Building Bazley's bound for ¹Σ⁺, ³Σ⁺, ³Π and ¹Π in LiHe³⁺ at R = 1.5 bohr

Two electrons move in the continuum around fixed nuclei: Li and He are a distance R apart, where R = 1.5. In atomic units Ĥ = h₁ + h₂ + 1/r₁₂, with h = −∇²/2 − 3/r_Li − 2/r_He. Energies omit the nuclear repulsion, 6/1.5 = 4. The point group is C∞v, of whose rotations about the z axis only multiples of 45° are used to sort the states. In each of the sectors ¹Σ⁺ (totally symmetric), ³Σ⁺, ³Π (transforming like x) and ¹Π, the levels are E₀ ≤ E₁ ≤ …, with each multiplet counted once. Which configurations carry the lower bound on E₀?

Bounds are rounded outwards (lower ones down, upper ones up). Gaps and percentages come from the printed numbers.

The states of h below −0.65 are counted by the eigenvalues above 1 of its Birman–Schwinger kernel. Expanding that in 1300 Sturmians, with a bound on the rest, shows that eigenvalue number 30 is at most 0.964, so there are only 29: 9×σ + 6×π + 3×δ + φ. Gaussian orbitals |i⟩ approximate those, and 6×σ + 4×π + δ more, marked °, allow for correlation. Bounds on their residuals prove h ≥ Σ eᵢ|i⟩⟨i| − 0.65(1 − P), where P projects on all 45. These are the main ones used below, with their radius about the centre of charge, their mean inverse distance from each kind of centre (which shows where they sit) and their e:

orbital | √⟨r²⟩ | ⟨1/r_Li⟩ | ⟨1/r_He⟩ | e
1σ | 0.799 | 2.93 | 0.72 | −5.872
2σ | 1.12 | 0.86 | 2.06 | −3.874
1π | 1.52 | 0.83 | 0.67 | −2.285
3σ | 2.07 | 0.81 | 0.46 | −1.949
4σ | 1.7 | 0.81 | 0.85 | −1.733
5σ | 2.6 | 0.47 | 0.64 | −1.487
2π | 2.2 | 0.56 | 0.59 | −1.435
3π | 3.3 | 0.42 | 0.37 | −1.128
6σ | 4.0 | 0.40 | 0.28 | −0.994
6π | 5.7 | 0.25 | 0.23 | −0.669
10σ° | 3.3 | 0.63 | 0.43 | −0.530
7π° | 3.7 | 0.56 | 0.44 | −0.312
12σ° | 2.5 | 0.70 | 1.34 | −0.134
8π° | 2.8 | 0.64 | 0.96 | −0.097
14σ° | 1.2 | 1.67 | 1.22 | 1.887
10π° | 1.3 | 1.99 | 0.66 | 2.375
15σ° | 1.1 | 4.12 | 0.79 | 3.025

Without repulsion a configuration has its bare energy, the sum of its e. A state with an electron outside P is only known to lie above −5.872 − 0.65 = −6.522, a ceiling on every bound from these orbitals. Bazley's projection restores part of the repulsion: by Cauchy–Schwarz, 1/r₁₂ is at least the operator that is (Q r₁₂ Q)⁻¹ on a set Q of configurations and 0 elsewhere, so that replacement lowers every level. A bound is set either by an eigenvalue of the matrix inside Q or by something left outside. Q starts from the lowest configuration. Each later step adds the lowest one outside if that holds the bound down, and otherwise the one that gains most at that step. The first few give a certificate: with their bare energies D on a diagonal and a rounded matrix M ≥ Q r₁₂ Q, completing squares in D + M⁻¹ − x leaves as many negative ones as there are eigenvalues below x. That is done with the exact M⁻¹ and shown rounded, without terms under 0.0005, and rounding M and x can leave it a little below the table's row for the same configurations. The conclusions use each table's last row, and not these short certificates.

¹Σ⁺ has 15·16/2 (σ⊗σ) + 10·11/2 (π⊗π) + 4·5/2 (δ⊗δ) + 1·2/2 (φ⊗φ) = 186 configurations. From above, 256 correlated Gaussians give −10.1088, which leaves 1.6352 to recover from bare (1σ)².

added to Q | its bare energy | bound set by | E₀ ≥ | recovered
(1σ)² | −5.872 − 5.872 = −11.744 | Q's matrix | −10.423 | 80.8%
1σ 3σ | −5.872 − 1.949 = −7.821 | Q's matrix | −10.396 | 82.4%
1σ 15σ° | −5.872 + 3.025 = −2.847 | Q's matrix | −10.370 | 84.0%
1σ 2σ | −5.872 − 3.874 = −9.746 | Q's matrix | −10.349 | 85.3%
1σ 10σ° | −5.872 − 0.530 = −6.402 | Q's matrix | −10.339 | 85.9%
1σ 6σ | −5.872 − 0.994 = −6.866 | Q's matrix | −10.320 | 87.1%
1σ 5σ | −5.872 − 1.487 = −7.359 | Q's matrix | −10.314 | 87.5%
all 186 |  | Q's matrix | −10.194 | 94.8%

For the first three, with x = −10.373:

rows of M | rows of M⁻¹, to four decimals | diagonal of D + M⁻¹ − x
0.758  −0.182  −0.108 | 1.3836  0.1548  0.1907 | 0.0126
−0.182  1.802  −0.142 | 0.1548  0.5792  0.1101 | 3.1312
−0.108  −0.142  0.899 | 0.1907  0.1101  1.1526 | 8.6786

The quadratic form is about 8.679(v₃ + 0.022v₁ + 0.013v₂)² + 3.130(v₂ + 0.049v₁)² + 0.0010v₁². Outside Q nothing is below 1σ 2σ at −9.746, so E₀ ≥ −10.373, against the table's −10.370.

³Σ⁺ has 15·14/2 (σ⊗σ) + 10·9/2 (π⊗π) + 4·3/2 (δ⊗δ) = 156 configurations. From above, 256 correlated Gaussians give −9.0613, which leaves 0.6847 to recover from bare 1σ 2σ.

added to Q | its bare energy | bound set by | E₀ ≥ | recovered
1σ 2σ | −5.872 − 3.874 = −9.746 | Q's matrix | −9.121 | 91.3%
1σ 4σ | −5.872 − 1.733 = −7.605 | Q's matrix | −9.115 | 92.2%
1σ 5σ | −5.872 − 1.487 = −7.359 | Q's matrix | −9.110 | 92.9%
2σ 3σ | −3.874 − 1.949 = −5.823 | Q's matrix | −9.105 | 93.6%
1σ 12σ° | −5.872 − 0.134 = −6.006 | Q's matrix | −9.101 | 94.2%
2σ 4σ | −3.874 − 1.733 = −5.607 | Q's matrix | −9.097 | 94.8%
2σ 14σ° | −3.874 + 1.887 = −1.987 | Q's matrix | −9.093 | 95.4%
all 156 |  | Q's matrix | −9.067 | 99.2%

For the first three, with x = −9.111:

rows of M | rows of M⁻¹, to four decimals | diagonal of D + M⁻¹ − x
1.600  −0.193  −0.219 | 0.6391  0.0640  0.0470 | 0.0041
−0.193  1.810  0.161 | 0.0640  0.5618  −0.0277 | 2.0678
−0.219  0.161  2.761 | 0.0470  −0.0277  0.3675 | 2.1195

The quadratic form is about 2.120(v₃ + 0.022v₁ − 0.013v₂)² + 2.067(v₂ + 0.031v₁)² + 0.0011v₁². Outside Q nothing is below 1σ 3σ at −7.821, so E₀ ≥ −9.111, against the table's −9.110.

³Π has 15·10 (σ⊗π) + 10·4 (π⊗δ) + 4·1 (δ⊗φ) = 194 configurations. From above, 256 correlated Gaussians give −7.4643, which leaves 0.6927 to recover from bare 1σ 1π.

added to Q | its bare energy | bound set by | E₀ ≥ | recovered
1σ 1π | −5.872 − 2.285 = −8.157 | Q's matrix | −7.532 | 90.2%
1σ 3π | −5.872 − 1.128 = −7.000 | Q's matrix | −7.520 | 92.0%
1π 3σ | −2.285 − 1.949 = −4.234 | Q's matrix | −7.515 | 92.7%
1σ 7π° | −5.872 − 0.312 = −6.184 | Q's matrix | −7.512 | 93.1%
1σ 6π | −5.872 − 0.669 = −6.541 | Q's matrix | −7.508 | 93.7%
1σ 2π | −5.872 − 1.435 = −7.307 | Q's matrix | −7.505 | 94.1%
1σ 10π° | −5.872 + 2.375 = −3.497 | Q's matrix | −7.502 | 94.6%
all 194 |  | Q's matrix | −7.471 | 99.0%

For the first three, with x = −7.516:

rows of M | rows of M⁻¹, to four decimals | diagonal of D + M⁻¹ − x
1.600  −0.386  −0.189 | 0.6497  0.0793  0.0474 | 0.0087
−0.386  3.139  0.042 | 0.0793  0.3283  0.0005 | 0.8443
−0.189  0.042  2.523 | 0.0474  0.0005  0.3999 | 3.6819

The quadratic form is about 3.682(v₃ + 0.013v₁)² + 0.844(v₂ + 0.094v₁)² + 0.0007v₁². Outside Q nothing is below 1σ 2π at −7.307, so E₀ ≥ −7.516, against the table's −7.515.

¹Π has 15·10 (σ⊗π) + 10·4 (π⊗δ) + 4·1 (δ⊗φ) = 194 configurations. From above, 256 correlated Gaussians give −7.3956, which leaves 0.7614 to recover from bare 1σ 1π.

added to Q | its bare energy | bound set by | E₀ ≥ | recovered
1σ 1π | −5.872 − 2.285 = −8.157 | Q's matrix | −7.486 | 88.1%
1σ 3π | −5.872 − 1.128 = −7.000 | Q's matrix | −7.470 | 90.2%
1σ 10π° | −5.872 + 2.375 = −3.497 | Q's matrix | −7.462 | 91.3%
1σ 7π° | −5.872 − 0.312 = −6.184 | Q's matrix | −7.454 | 92.3%
1σ 6π | −5.872 − 0.669 = −6.541 | Q's matrix | −7.445 | 93.5%
1σ 8π° | −5.872 − 0.097 = −5.969 | Q's matrix | −7.440 | 94.2%
1σ 2π | −5.872 − 1.435 = −7.307 | Q's matrix | −7.436 | 94.7%
all 194 |  | Q's matrix | −7.410 | 98.1%

For the first three, with x = −7.463:

rows of M | rows of M⁻¹, to four decimals | diagonal of D + M⁻¹ − x
1.490  −0.427  −0.135 | 0.7102  0.1019  0.1084 | 0.0162
−0.427  3.123  −0.139 | 0.1019  0.3368  0.0597 | 0.7998
−0.135  −0.139  1.015 | 0.1084  0.0597  1.0078 | 4.9738

The quadratic form is about 4.974(v₃ + 0.022v₁ + 0.012v₂)² + 0.799(v₂ + 0.126v₁)² + 0.0011v₁². Outside Q nothing is below 1σ 2π at −7.307, so E₀ ≥ −7.463, against the table's −7.462.

Taking out of the full Q every configuration with an orbital of one symmetry lowers the bounds by:

orbitals | ¹Σ⁺ | ³Σ⁺ | ³Π | ¹Π
σ | 1.550 (to bare (1σ)²) | 0.679 (to bare 1σ 2σ) | 0.686 (to bare 1σ 1π) | 0.747 (to bare 1σ 1π)
π | 0.046 | 0.005 | 0.686 (to bare 1σ 1π) | 0.747 (to bare 1σ 1π)
δ | under 0.001 | under 0.001 | 0.007 | 0.011
φ | under 0.001 | unused | under 0.001 | under 0.001

The full bounds took 48 s. In the vector that attains each (uncertified), the slack comes from the projected repulsion and from replacing h by e. Those two parts reach from the unrounded bound up to that vector's own true energy, and so need not add up to the gap to the Gaussians' upper bound. That gap is also given relative to the ionization energy (the ion's ground energy, from a separate trial function, less this level's upper bound: −5.870 + 10.108 = 4.238 for ¹Σ⁺, −5.870 + 9.061 = 3.191 for ³Σ⁺, −5.870 + 7.464 = 1.594 for ³Π, −5.870 + 7.395 = 1.525 for ¹Π).

sector | leading weights | true − projected repulsion | ⟨h₁ + h₂⟩ − bare | gap
¹Σ⁺ | (1σ)² 0.950, 1σ 2σ 0.037, 1σ 3σ 0.0057 | 1.5012 − 1.4115 = 0.0897 | 0.0065 | 0.0852 (2.0%)
³Σ⁺ | 1σ 2σ 0.995, 1σ 4σ 0.0017, 1σ 5σ 0.0010 | 0.6675 − 0.6643 = 0.0032 | 0.0030 | 0.0057 (0.18%)
³Π | 1σ 1π 0.961, 1σ 3π 0.018, 1σ 2π 0.015 | 0.6436 − 0.6390 = 0.0046 | 0.0023 | 0.0067 (0.42%)
¹Π | 1σ 1π 0.928, 1σ 3π 0.032, 1σ 2π 0.030 | 0.6777 − 0.6634 = 0.0143 | 0.0024 | 0.0144 (0.94%)